Consistent marginals for the spin-½ Ising comb with a field along z

Each cell n ∈ ℤ has spins aₙ and bₙ of length ½ (ħ = 1), and

H = Σₙ [−aˣₙaˣₙ₊₁ − 0.5 (aˣₙbˣₙ + aᶻₙ + bᶻₙ)].

Bound the ground-state energy per cell, e, by requiring a cluster's density matrix to look translation invariant.

Gaps and percentages come from the printed, rounded numbers, unless stated otherwise.

On the consecutive sites a₁, b₁, a₂, b₂, a₃ (written a₁…a₃), sharing each term equally among its copies gives

K = −(1/2) (aˣ₁aˣ₂ + aˣ₂aˣ₃) − (1/4) (aˣ₁bˣ₁ + aˣ₂bˣ₂ + bᶻ₁ + bᶻ₂) − (1/6) (aᶻ₁ + aᶻ₂ + aᶻ₃),

whose translates add up to H. The sectors of K begin at −0.612245 for even parity of the number of steps down from all spins up and −0.572 for odd. So e ≥ −0.61225 (bounds are verified and rounded outwards). Averaged over translations, the true state has the same reduced density matrix (marginal) on a₁b₁a₂ and a₂b₂a₃, and minimizing ⟨K⟩ under that condition raises the bound to −0.60468. To see what matters, each row below requires one more operator to have the same mean on all its copies in the cluster. Each was picked for its gain and simplicity, from up to 13 tried at that step.

operator | copies' means in the previous optimal density matrix | e ≥ | part of the full gain so far | lost if only this row is dropped (from unrounded values)
aᶻₙ | 0.34, 0.28, 0.36 | −0.60601 | 82% | 13%
aˣₙaˣₙ₊₁ | 0.171, 0.177 | −0.60524 | 93% | under 0.1%
bᶻₙaᶻₙ₊₁ | 0.146, 0.152 | −0.60495 | 96% | 4%
aᶻₙbˣₙaˣₙ₊₁ | 0.009, 0.014 | −0.60486 | 98% | 2%
aʸₙaʸₙ₊₁ | −0.072, −0.074 | −0.60479 | 99% | 0.9%

The multipliers of these conditions add terms that cancel between translates. Rounded, they give the certificate

K′ = −0.5 aˣ₁aˣ₂ − 0.5 aˣ₂aˣ₃ − 0.25 aˣ₁bˣ₁ − 0.25 aˣ₂bˣ₂ − 0.15 aᶻ₁ − 0.25 aᶻ₂ − 0.1 aᶻ₃ − 0.25 bᶻ₁ − 0.25 bᶻ₂ − 0.1 bᶻ₁aᶻ₂ + 0.1 bᶻ₂aᶻ₃ − 0.05 aᶻ₁bˣ₁aˣ₂ + 0.05 aᶻ₂bˣ₂aˣ₃ + 0.05 aʸ₁aʸ₂ − 0.05 aʸ₂aʸ₃.

The sectors of K′ begin at −0.605271 for even parity and −0.589 for odd. So e ≥ −0.60528. The last row's −0.60479 uses the multipliers before rounding, and the full −0.60468 uses all the conditions, in separate certificates.

Matrix-product states of bond dimension χ give e ≤ −0.5911 (χ = 2) and −0.5912 (χ = 4 to 32). The best product state found has −0.58567, so the correlation energy is about 0.00553. The table's three lower bounds impose no condition, equal means for the terms of H, and equal marginals. The gap from the third to −0.5912 is given relative to the correlation energy.

best cluster tried of each length | states | no condition | terms of H | marginals | gap | time
a₁b₁a₂ | 8 | −0.627 | −0.625 | −0.625 | 611% | 0.4 s
a₁…b₂ | 16 | −0.624 | −0.624 | −0.624 | 593% | 0.02 s
a₁…a₃ | 32 | −0.61225 | −0.6052 | −0.60468 | 244% | 0.04 s
a₁…b₃ | 64 | −0.611 | −0.6046 | −0.6044 | 239% | 0.04 s
a₁…a₄ | 128 | −0.607 | −0.5987 | −0.5983 | 128% | 0.1 s
a₁…b₄ | 256 | −0.60473 | −0.5984 | −0.5983 | 128% | 0.9 s

Hence −0.5983 ≤ e ≤ −0.5912. The lower bound comes from the marginals on a₁…b₄, by a separate certificate that is not printed. On a₁…b₄, operators outside H close 1% of the gap left at −0.5984.

uncertified mean | optimum on 5 spins | on 8 | trial state
aˣₙaˣₙ₊₁ | 0.175 | 0.174 | 0.181
aˣₙbˣₙ | 0.084 | 0.085 | 0.091
aᶻₙ | 0.307 | 0.297 | 0.268
bᶻₙ | 0.468 | 0.467 | 0.462
bᶻₙaᶻₙ₊₁ | 0.147 | 0.141 | 0.125
aᶻₙbˣₙaˣₙ₊₁ | 0.012 | 0.011 | 0.012
aʸₙaʸₙ₊₁ | −0.071 | −0.055 | −0.032

The optimum has entropy 0.10 bits on a₁…a₃ but 0.73 on a₁b₁a₂, a drop that no translation-invariant state can have. On a₁…b₄ the drop is 0.73 bits.

With coefficient g on O = aᶻₙ + bᶻₙ, equal marginals within a₁…a₄ and freshly optimized trial states with χ ≤ 16 give:

g | e ≥ | e ≤ | product state | gap | ⟨O⟩ at the optimum | in the trial state
−0.25 | −0.44080 | −0.44047 | −0.44004 | 77% | 0.477 | 0.470
−0.5 | −0.5983 | −0.5912 | −0.58567 | 128% | 0.764 | 0.729
−0.75 | −0.8097 | −0.8047 | −0.7755 | 17% | 0.903 | 0.919
−1 | −1.0424 | −1.0400 | −1.0009 | 6.1% | 0.951 | 0.958
−1.5 | −1.52705 | −1.52633 | −1.50000 | 2.7% | 0.981 | 0.982